Rydberg blockade on a 23-site patch of the honeycomb lattice, at detuning Δ = 0

23 atoms sit on a triangular grid of spacing 1 (dots are empty):
 .   .   1   .   .   .   .
   2   3   .   4   5   .   .
 .   .   6   7   .   8   .
   9  10   .  11  12   .   .
13   .  14  15   .  16  17
  18  19   .   .  20   .  21
 .   .   .   .   .  22  23
A radius of 1.9 blockades 66 pairs. No such pair may be doubly excited. In units of half the Rabi frequency, H = −Σ σˣᵢ − Δk on the allowed configurations, where k counts excited atoms and Δ = 0. Bound the lowest energy E₀.

Bounds, including those on Hψ/ψ, ⟨k⟩ and the cliques' levels, are rounded outwards (lower ones down, upper ones up). Widths come from the printed bounds.

Keeping the blockade only inside the cliques {1,2,3}, {4,6,7,11}, {5,8}, {9,13,18}, {10,14,15,19}, {12,16,17,20}, {21,22,23} enlarges the space, which can only lower the energy. Each clique is then a superatom whose drive grows as √size, with lowest level −√4 = −2, −√3 > −1.733 and −√2 > −1.415, so E₀ ≥ −3×2 − 3×1.733 − 1.415 = −12.614.

Off-diagonal elements are ≤ 0, so E₀ ≥ min Hψ/ψ for any ψ > 0 (Barta). The N(k) configurations with k excitations leave at most F(k) atoms free to be excited. Take ψ = 0.55ᵏ. Then Hψ/ψ (last column) is lowest for an excited set that leaves the most free:
k | N | such a set | its free atoms | F | −k/0.55 − 0.55F ≥
0 | 1 | {} | {1…23} | 23 | −12.65
1 | 23 | {1} | {5,7…23} | 18 | −11.72
2 | 187 | {17,22} | {1…11,13,14,15,18,19} | 16 | −12.44
3 | 673 | {5,17,22} | {1,2,3,6,9,10,11,13,14,15,18,19} | 12 | −12.06
4 | 1102 | {1,5,17,22} | {9,10,11,13,14,15,18,19} | 8 | −11.68
5 | 769 | {1,5,9,11,19} | {17,20,21,22,23} | 5 | −11.85
6 | 203 | {5,9,11,17,19,22} | {1,3} | 2 | −12.01
7 | 14 | {1,5,9,11,17,19,22} | {} | 0 | −12.73
So this ψ gives E₀ ≥ −12.73. From above, ψ = 0.5ᵏ weights the rows by N×0.25ᵏ ≈ 1, 5.75, 11.7, 10.5, 4.30, 0.751, 0.0496, 0.000854. The unrounded weights give ⟨k⟩ ≥ 2.406, so E₀ ≤ −(2/0.5)⟨k⟩ ≤ −9.62.

Now let ψ be any function of k. Barta gives E₀ ≥ −11.99 if every ratio r(k) = ψ(k+1)/ψ(k) has F(k)r(k) ≤ 11.99 − k/r(k−1). Rounding each down:
  r(0) = 11.99/23 → 0.5213
  r(1) = (11.99 − 1/0.5213)/18 → 0.5595
  r(2) = (11.99 − 2/0.5595)/16 → 0.5259
  r(3) = (11.99 − 3/0.5259)/12 → 0.5237
  r(4) = (11.99 − 4/0.5237)/8 → 0.544
  r(5) = (11.99 − 5/0.544)/5 → 0.5597
  r(6) = (11.99 − 6/0.5597)/2 → 0.6349
and finally 11.99 − 7/0.6349 ≈ 0.96 ≥ 0. This is a tridiagonal eigenproblem with squared off-diagonals (k+1)F(k) = 23, 36, 48, 48, 40, 30, 14. Rayleigh's upper bound replaces F(k) by its mean (k+1)N(k+1)/N(k), giving 23, 2²×187/23 ≈ 32.5, 3²×673/187 ≈ 32.4, 4²×1102/673 ≈ 26.2, 5²×769/1102 ≈ 17.4, 6²×203/769 ≈ 9.50, 7²×14/203 ≈ 3.38.

Barta's and Rayleigh's bounds, each optimized separately, with parameters counted after symmetry and widths relative to the 9.8373 that driving provably gains:
  ψ(k), from the two tridiagonal eigenvalues (7 parameters): [−11.9863, −9.6619], 24%
  a factor per excited atom (23 parameters): [−12.2687, −9.7570], 26%
  × a function of k (29 parameters, 0.2 s): [−11.5562, −9.7740], 18%
  × a factor per free atom (52 parameters, 1 s): [−10.0530, −9.8339], 2.2%
  eigenvector (all 2972 configurations): [−9.8374, −9.8373]

Elsewhere ψ(k) gives [−4.73, −4.39] at Δ = −4, [−20.21, −16.52] at Δ = 2 and [−140.71, −140.16] at Δ = 20. For large Δ the ends approach −7Δ − 14/Δ and −7Δ − 3.38/Δ.